Weighted clusters for the spin-1/2 Heisenberg model on the J₁–J₂–J₃ square lattice, J = (1, 0.5, 1)

Spins 1/2 sit on the infinite J₁–J₂–J₃ square lattice. Its 2D cell has one site (A), and A(1,0) is A shifted by (1,0) cells. Each cell's six bonds form three symmetry classes:
class 1, J₁ = 1: A–A(1,0), A–A(0,1) (first neighbours, making a connected net)
class 2, J₂ = 0.5: A–A(1,1), A–A(1,−1) (second neighbours, making separate nets)
class 3, J₃ = 1: A–A(2,0), A–A(0,2) (third neighbours, making separate nets)
H = Σ J Sᵢ·Sⱼ counts each bond once, with ħ = 1. Bound the ground-state energy per site, e.

Bounds are rounded outwards (lower ones down, upper ones up). Unless stated otherwise, gaps and percentages come from the printed numbers.

Let c₁, c₂, c₃ be the means of ⟨S·S⟩ over each class. Then e = 2c₁ + c₂ + 2c₃. Adding angular momenta shows 4c₃ ≥ −3/2 on a four-arm star (A, A(2,0), A(−2,0), A(0,2), A(0,−2)), 2c₁ + c₃ ≥ −3/4 on a triangle (A, A(1,0), A(−1,0)) and 4c₁ + 4c₂ + 2c₃ ≥ −3/2 on a 5-site simplex (A, A(1,0), A(−1,0), A(0,1), A(0,−1)). Multiplying by 0.25, 0.5 and 0.25 and summing gives e ≥ −1.1250.

Any state bounds e from above. These repeat a unit along the given cell vectors, perhaps with commuting or disjoint gates on top, so that interval arithmetic can evaluate them on the infinite lattice.
optimized unit | repeated by | e ≤
seven unentangled spins | (3,−4) (1,1) | −0.5493
seven spins with 42 commuting gates exp(−iθSᶻSᶻ), one a bond, in local axes | (3,−4) (1,1) | −0.6899
one 14-site cluster | (3,4) (2,−2) | −0.6277
one 16-site cluster joined by four 4-site gates | (4,0) (0,4) | −0.6804

For Anderson's cluster bound, spread one cell's total couplings, 2 for c₁, 1 for c₂ and 2 for c₃, over the matching terms in a cluster, to make an operator W. Averaged over its symmetry copies, ⟨W⟩ = e in the ground state, so e ≥ λ for its lowest eigenvalue λ. The weights can be tuned, and other terms added with weights that cancel over equivalent places, since neither changes that average. These are six of 50 clusters tried with tuned weights, each the best trade-off of bound and simplicity in its size range, except III, picked as a weaker contrast:
I, a triangle with three of its 18 neighbours: A, A(1,0), A(0,−1), A(1,−1), A(1,1), A(−1,−1)
II, a triangle with five of its 18 neighbours: A, A(1,0), A(0,−1), A(1,−1), A(−1,0), A(0,1), A(2,0), A(0,−2)
III, a tetrahedron with four of its 21 neighbours: A, A(2,0), A(1,1), A(1,−1), A(0,1), A(0,−1), A(2,1), A(2,−1)
IV, a tetrahedron with six of its 20 neighbours: A, A(1,0), A(−1,0), A(0,−1), A(0,1), A(0,−2), A(1,−1), A(−1,−1), A(2,0), A(−2,0)
V, A with its twelve neighbours: A, A(1,0), A(−1,0), A(0,1), A(0,−1), A(1,1), A(1,−1), A(−1,1), A(−1,−1), A(2,0), A(−2,0), A(0,2), A(0,−2)
VI, a triangle with twelve of its 20 neighbours: A, A(1,0), A(−1,0), A(0,1), A(0,−1), A(0,2), A(0,−2), A(2,0), A(−2,0), A(1,1), A(1,−1), A(−1,1), A(−1,−1), A(3,0), A(−3,0)

The table has certified lower bounds on e, with the number of free weights in brackets. The gap is from a row's best bound to the best trial state's energy, relative to that energy's magnitude, 0.6899.
cluster | sites | bonds by class | equal weights | tuned weights | added pair terms | added four-site terms | gap | seconds
I | 6 | 6+4+2 | −1.4071 | −1.1172 (4) | none free | −1.1140 (5) | 61% | <0.1
II | 8 | 8+7+4 | −1.3761 | −1.0734 (8) | −1.0732 (10) | −1.0519 (51) | 52% | 0.2
III | 8 | 8+4+6 | −1.2424 | −1.1889 (1) | none free | none free | 72% | 0.3
IV | 10 | 11+10+6 | −1.2470 | −0.9259 (14) | −0.9246 (19) | −0.9049 (176) | 31% | 5
V | 13 | 16+16+10 | −1.0569 | −0.8483 (6) | −0.8409 (8) | −0.8318 (85) | 21% | 12
VI | 15 | 18+16+12 | −1.0262 | −0.8476 (15) | −0.8330 (26) | not run | 21% | 19
On V, tuned weights close 57% of the gap from −1.0569, added pair terms 2.0% and added four-site terms 2.5%. The 6 sites of I beat the 8 of III by 0.0749.

Number the sites of V from 1 to 13. Each row's terms share its weight evenly.
for | terms | equal weight | mean in a ground state of that W | tuned weight
c₁ | 1–2, 1–3, 1–4, 1–5 | 0.5 | −0.015 | 1.218
c₁ | 2–6, 2–7, 3–8, 3–9, 4–6, 4–8, 5–7, 5–9 | 1 | −0.060 | 0.192
c₁ | 2–10, 3–11, 4–12, 5–13 | 0.5 | −0.098 | 0.59
c₂ | 1–6, 1–7, 1–8, 1–9 | 0.25 | 0.0004 | 0.556
c₂ | 2–4, 2–5, 3–4, 3–5 | 0.25 | 0.0004 | 0.099
c₂ | 6–10, 6–12, 7–10, 7–13, 8–11, 8–12, 9–11, 9–13 | 0.5 | −0.002 | 0.345
c₃ | 1–10, 1–11, 1–12, 1–13 | 0.8 | −0.360 | 1.886
c₃ | 2–3, 4–5 | 0.4 | −0.682 | 0.054
c₃ | 6–7, 6–8, 7–9, 8–9 | 0.8 | −0.474 | 0.06
Equal weights let c₃ be −0.682 on 2–3 but −0.360 on the equivalent 1–10. Tuning gives these two terms the weights 0.027 and 0.47, and both means become −0.328 in a mixture of the tuned W's lowest states. For total Sᶻ = 1/2, 3/2, 5/2, 7/2, 9/2, W's lowest levels are −0.8483, −0.8483, −0.8482, −0.8358, −0.8044, and no other sector goes below the least of them. With these rounded weights, interval Cholesky factorization proves W ≥ −0.8484, so e ≥ −0.8484. The table's −0.8483 comes from a separate certificate, with the weights tuned to seven decimals.

That optimum still tells apart operators that the lattice makes equivalent. Added terms equalize the sets (a) and (b) in turn.
set | added terms | mean just before its turn | weight
(a) | S·S on 6–9, 7–8 | 0.108 | −0.3
(a) | S·S on 10–12, 10–13, 11–12, 11–13 | 0.189 | 0.3
(b) | S·S on 2–8, 2–9, 3–6, 3–7, 4–7, 4–9, 5–6, 5–8 | 0.046 | −0.31
(b) | S·S on 2–12, 2–13, 3–12, 3–13, 4–10, 4–11, 5–10, 5–11 | 0.085 | 0.31
The nine earlier weights are now 1.253, 0.31, 0.437, 0.502, 0.128, 0.37, 1.908, 0.039, 0.053. With this rounding, W ≥ −0.8409, so e ≥ −0.8409, a gain of 0.0075. With unrounded weights, the two steps bring 28% and 72% of the gain.

The best lower bound is the table's entry for V with added four-site terms, whose certificate isn't printed. So −0.8318 ≤ e ≤ −0.6899, which is 0.1406 to 0.2825 below the unentangled state's −0.5493. Diagonalizing 18 sites with periods (3,3) (3,−3) gives an uncertified −0.6774, which the upper bound rules out for the infinite lattice.
uncertified mean | optimum of cluster V | best trial state | difference × coefficient in e
c₁ | −0.0816 | −0.0680 | 0.0272
c₂ | −0.0031 | 0.0063 | 0.0094
c₃ | −0.3327 | −0.2801 | 0.1052
The last column adds up to 0.1418, which differs from cluster V's gap of 0.1419 owing to rounding.

Retuning cluster V, without added terms, at other values of J₃ gives these bounds, beside its uncertified means:
J₃ | e ≥ | c₁ | c₂ | c₃
0.25 | −0.5022 | −0.26 | 0.02 | 0.01
0.5 | −0.5577 | −0.17 | 0.01 | −0.23
0.75 | −0.6911 | −0.12 | −0.01 | −0.30
1.25 | −1.0164 | −0.07 | −0.01 | −0.34
1.5 | −1.1907 | −0.06 | −0.01 | −0.35
2 | −1.5491 | −0.04 | −0.01 | −0.36
Used as a trial state at another J₃, the original ground state has energy e + (2c₃)(J₃ − 1), which can't be below that row's bound. Since e ≤ −0.6899, J₃ = 2 gives c₃ ≥ (−1.5491 + 0.6899)/2 ≥ −0.430 and J₃ = 0.5 gives c₃ ≤ (−0.5577 + 0.6899)/(−1) ≤ −0.132.